Testing six moments of three qubits

X, Y, Z are Pauli matrices. Does any state have these means?
  (a) ⟨X₁⟩ = 0.4, ⟨X₂Z₃⟩ = 0.1, ⟨Z₁X₃⟩ = 0.5, ⟨X₁X₂Z₃⟩ = 0.3, ⟨Y₁X₂Y₃⟩ = 0.7, ⟨Y₁Z₂Y₃⟩ = 0.1
  (b) ⟨X₁⟩ = 0.3, ⟨X₂Z₃⟩ = 0.8, ⟨Z₁X₃⟩ = −0.2, ⟨X₁X₂Z₃⟩ = 0.4, ⟨Y₁X₂Y₃⟩ = 0.8, ⟨Y₁Z₂Y₃⟩ = −0.2
  (c) ⟨X₁⟩ = 0.6, ⟨X₂Z₃⟩ = −0.8, ⟨Z₁X₃⟩ = 0.1, ⟨X₁X₂Z₃⟩ = −0.2, ⟨Y₁X₂Y₃⟩ = −0.6, ⟨Y₁Z₂Y₃⟩ = 0.2
  (d) ⟨X₁⟩ = −0.1, ⟨X₂Z₃⟩ = −0.5, ⟨Z₁X₃⟩ = 0.8, ⟨X₁X₂Z₃⟩ = 0.5, ⟨Y₁X₂Y₃⟩ = 0.8, ⟨Y₁Z₂Y₃⟩ = 0.6

(a) For A = x₁·Z₁X₂ + x₂·Z₁Z₂ + x₃·X₂X₃ + x₄·iY₃ + x₅·iX₁Y₃ with real x, every state has ⟨A†A⟩ = xᵀMx ≥ 0. Here Mᵢⱼ is the real part of ⟨Oᵢ†Oⱼ⟩, for the operators O in A:
  M₁₁ = 1; M₁₂ = 0; M₁₃ = ⟨Z₁X₃⟩; M₁₄ = 0; M₁₅ = −⟨Y₁X₂Y₃⟩
  M₂₂ = 1; M₂₃ = 0; M₂₄ = 0; M₂₅ = −⟨Y₁Z₂Y₃⟩
  M₃₃ = 1; M₃₄ = −⟨X₂Z₃⟩; M₃₅ = −⟨X₁X₂Z₃⟩
  M₄₄ = 1; M₄₅ = ⟨X₁⟩
  M₅₅ = 1
With the given numbers, M = [[1, 0, 0.5, 0, −0.7], [0, 1, 0, 0, −0.1], [0.5, 0, 1, −0.1, −0.3], [0, 0, −0.1, 1, 0.4], [−0.7, −0.1, −0.3, 0.4, 1]]. No principal 2 × 2 minor is negative. Completing squares,
  10xᵀMx = (1/10)(10x₂ − x₅)² + (1/10)(10x₁ + 5x₃ − 7x₅)² + (1/10)(−x₃ + 10x₄ + 4x₅)² + (1/340)(9x₃ + 34x₅)² + (487/68)x₃².

No square has a negative coefficient, which proves nothing by itself. But the means are those of 2|↑↑↑⟩ + |↑↓↓⟩ + 3|↓↑↑⟩ − |↓↑↓⟩ + |↓↓↑⟩ − 2|↓↓↓⟩ (with Z = 1 on ↑), of squared norm 20.

(b) With the given numbers, M = [[1, 0, −0.2, 0, −0.8], [0, 1, 0, 0, 0.2], [−0.2, 0, 1, −0.8, −0.4], [0, 0, −0.8, 1, 0.3], [−0.8, 0.2, −0.4, 0.3, 1]]. Completing squares,
  10xᵀMx = (2/5)(5x₂ + x₅)² + (2/5)(5x₁ − x₃ − 4x₅)² + (1/10)(−8x₃ + 10x₄ + 3x₅)² + (16/5)(x₃ − x₅)² − (9/10)x₅².

The squared forms are independent, so a negative coefficient makes xᵀMx negative for some x, and no state has these means. For example, A = 2Z₁X₂ + 2X₂X₃ + iY₃ + 2iX₁Y₃ demands 13 + 8⟨Z₁X₃⟩ − 8⟨Y₁X₂Y₃⟩ − 4⟨X₂Z₃⟩ − 8⟨X₁X₂Z₃⟩ + 4⟨X₁⟩ ≥ 0, but 13 + 8·(−0.2) − 8·0.8 − 4·0.8 − 8·0.4 + 4·0.3 = −0.2.

(c) With the given numbers, M = [[1, 0, 0.1, 0, 0.6], [0, 1, 0, 0, −0.2], [0.1, 0, 1, 0.8, 0.2], [0, 0, 0.8, 1, 0.6], [0.6, −0.2, 0.2, 0.6, 1]]. Completing squares,
  10xᵀMx = (2/5)(5x₂ − x₅)² + (2/5)(4x₃ + 5x₄ + 3x₅)² + (1/10)(10x₁ + x₃ + 6x₅)² + (1/60)(−17x₃ + 12x₅)² − (79/60)x₃².

No state has these means: A = 2Z₁X₂ − Z₁Z₂ − 3X₂X₃ + 4iY₃ − 3iX₁Y₃ demands 39 − 12⟨Z₁X₃⟩ + 12⟨Y₁X₂Y₃⟩ − 6⟨Y₁Z₂Y₃⟩ + 24⟨X₂Z₃⟩ − 18⟨X₁X₂Z₃⟩ − 24⟨X₁⟩ ≥ 0, but 39 − 12·0.1 + 12·(−0.6) − 6·0.2 + 24·(−0.8) − 18·(−0.2) − 24·0.6 = −0.6.

(d) With the given numbers, M = [[1, 0, 0.8, 0, −0.8], [0, 1, 0, 0, −0.6], [0.8, 0, 1, 0.5, −0.5], [0, 0, 0.5, 1, −0.1], [−0.8, −0.6, −0.5, −0.1, 1]]. Completing squares,
  10xᵀMx = (2/5)(5x₂ − 3x₅)² + (2/5)(5x₁ + 4x₃ − 4x₅)² + (1/10)(5x₃ + 10x₄ − x₅)² + (1/110)(11x₃ + 19x₅)² − (186/55)x₅².

No state has these means: A = 2Z₁X₂ + Z₁Z₂ − X₂X₃ + iY₃ + 2iX₁Y₃ demands 11 − 4⟨Z₁X₃⟩ − 8⟨Y₁X₂Y₃⟩ − 4⟨Y₁Z₂Y₃⟩ + 2⟨X₂Z₃⟩ + 4⟨X₁X₂Z₃⟩ + 4⟨X₁⟩ ≥ 0, but 11 − 4·0.8 − 8·0.8 − 4·0.6 + 2·(−0.5) + 4·0.5 + 4·(−0.1) = −0.4.